Handy–Bessis bounds for a symmetric top in the potential 15 cos²θ, with M = 2 and K = 2

A symmetric top, whose axis is at an angle θ to a field, has H = J² + V with V = 15 cos²θ. Energies are in units of the rotational constant B, and leave out the constant (A − B)K². The angular momentum is M = 2 about the field and K = 2 about the axis, and J is not truncated. Bound the lowest level of this sector, E₀.

Bounds, including derived ones, are rounded outwards (lower ones down, upper ones up). Widths and widening factors come from the printed numbers.

Let z = cos θ, with a prime for d/dz. The lowest state has no node, so μₜ = ∫zᵗ Gψ dz, with G = (1 + z)², are the moments of a positive measure. For a test function Gh, (H − E)Gh = GR with
  R = (z² − 1)h″ + (6z − 4)h′ + (15z² + 6 − E)h.
At E = E₀, ∫GRψ dz = 0. Taking h = zᵗ gives
  15μₜ₊₂ + [(t + 2)(t + 3) − E]μₜ − 4tμₜ₋₁ − t(t − 1)μₜ₋₂ = 0
With μ₀ = 1, in terms of E and μ₁,
  μ₂ = (−6 + E)/15
  μ₃ = (4 − 12μ₁ + Eμ₁)/15
  μ₄ = (150 − 26E + E² + 120μ₁)/225
  μ₅ = (−192 + 16E + 450μ₁ − 42Eμ₁ + E²μ₁)/225
  μ₆ = (−6420 + 1422E − 68E² + E³ − 7920μ₁ + 360Eμ₁)/3375

Their Hankel matrix must be positive, also when weighted by 1 − z². For instance,
  μ₂ − μ₁² = (−6 + E − 15μ₁²)/15 ≥ 0
  μ₂μ₄ − μ₃² = (−1140 + 306E − 32E² + E³ + 720μ₁ − 2160μ₁² + 360Eμ₁² − 15E²μ₁²)/3375 ≥ 0
Where that fails, some h has R > 0, which the integral above forbids at E₀. At E = 9.5,
  h = z² − 6z + 5.8
  h′ = 2z − 6
  h″ = 2
  R = 15z⁴ − 90z³ + 97.5z² − 23z + 1.7
R is positive for −1 < z < 1, with minimum 0.15 at z ≈ 0.147. As h > 0 too, the local energy E + R/h exceeds E, and E₀ > 9.5 (Barta).
At E = 10.826,
  h = z⁶ − 6z⁵ + 4z⁴ + 18.4z³ − 17.4z² − 26.13z + 28.833
  h′ = 6z⁵ − 30z⁴ + 16z³ + 55.2z² − 34.8z − 26.13
  h″ = 30z⁴ − 120z³ + 48z² + 110.4z − 34.8
  R = 15z⁸ − 90z⁷ + 121.174z⁶ − 19.044z⁵ − 46.304z⁴ + 16.8516z³ + 4.0674z² − 1.87662z + 0.171942
R is positive for −1 < z < 1, with minimum 0.014 at z ≈ 0.163. Also h > 0, so E₀ > 10.826.
At E = 11,
  h = z⁴ − 5z³ + 4.2z² + 5.3z − 6
  h′ = 4z³ − 15z² + 8.4z + 5.3
  h″ = 12z² − 30z + 8.4
  R = 15z⁶ − 75z⁵ + 94z⁴ − 31.5z³ − 4.2z² + 1.7z + 0.4
R is positive for −1 < z < 1, with minimum 0.027 at z ≈ 0.487. Here h < 0, so the local energy E + R/h is below E, and E₀ < 11.
The table has the best bounds found as more moments are used, each with an exactly checked h. Diagonalization guides the search for E. The interval's width is relative to the first excitation energy in this sector, E₁ − E₀ ≈ 7.39.

moments up to | matrix size | E₀ | width | seconds
z² | 2 | [5.9, 21.1] | 2.1 | 0.03
z⁴ | 3 | [9.8, 14.1] | 0.58 | 0.04
z⁶ | 4 | [10.59, 10.96] | 0.050 | 0.04
z⁸ | 5 | [10.828, 10.848] | 0.0027 | 0.06
z¹⁰ | 6 | [10.83425, 10.83486] | 8.3×10⁻⁵ | 0.06
z¹² | 7 | [10.834644, 10.834659] | 2.0×10⁻⁶ | 0.06
z¹⁴ | 8 | [10.83464904, 10.83464930] | 3.5×10⁻⁸ | 0.07

With moments up to z⁶: leaving out the matrix weighted by 1 − z² widens the interval to [10.50, 10.99], by a factor of 1.3.

Perturbation theory about the free top multiplies its lowest state by 1 + h₁ + h₂ + …, with
  h₁ = (−20z − 15z²)/14
  h₂ = (3200z + 6600z² + 9800z³ + 3675z⁴)/8232
Its partial sums, of the terms as rounded, compare with the best bounds on E₀ as follows.

order | energy term | sum | (sum − nearer bound)/(E₁ − E₀)
0 and 1 | 97/7 ≈ 13.857 | 13.857 | 0.41
2 | −3250/1029 ≈ −3.158 | 10.699 | −0.018
3 | ≈ −0.963 | 9.736 | −0.15
4 | ≈ 0.742 | 10.478 | −0.048
5 | ≈ 1.080 | 11.558 | 0.098
6 | ≈ 0.027 | 11.585 | 0.10

Let E* be the lowest level for M = 3. With test functions (1 − z)^(1/2) (1 + z)^(5/2) h,
  R = (z² − 1)h″ + (8z − 4)h′ + (15z² + 12 − E)h
  15μₜ₊₂ + [(t + 3)(t + 4) − E]μₜ − 4tμₜ₋₁ − t(t − 1)μₜ₋₂ = 0
  μ₂ = (−12 + E)/15
  μ₃ = (4 − 20μ₁ + Eμ₁)/15
  μ₄ = (390 − 42E + E² + 120μ₁)/225
At E = 15.5,
  h = z⁴ + 5z³ − 8z² − 11.6z + 17.43
  h′ = 4z³ + 15z² − 16z − 11.6
  h″ = 12z² + 30z − 16
  R = 15z⁶ + 75z⁵ − 79.5z⁴ − 57.5z³ + 73.45z² − 18.2z + 1.395
R is positive for −1 < z < 1, with minimum 0.084 at z ≈ 0.162. Also h > 0, so E* > 15.5.
At E = 15.72,
  h = z⁴ − 100z³ + 144z² + 140z − 231
  h′ = 4z³ − 300z² + 288z + 140
  h″ = 12z² − 600z + 288
  R = 15z⁶ − 1500z⁵ + 2200.28z⁴ − 544z³ − 220.68z² + 47.2z + 11.32
R is positive for −1 < z < 1, with minimum 0.83 at z ≈ 0.430. Here h < 0, so the local energy E + R/h is below E, and E* < 15.72.
Moments up to z¹⁴ put E* in [15.62633360, 15.62633367], and E* − E₀ in [4.79168430, 4.79168463].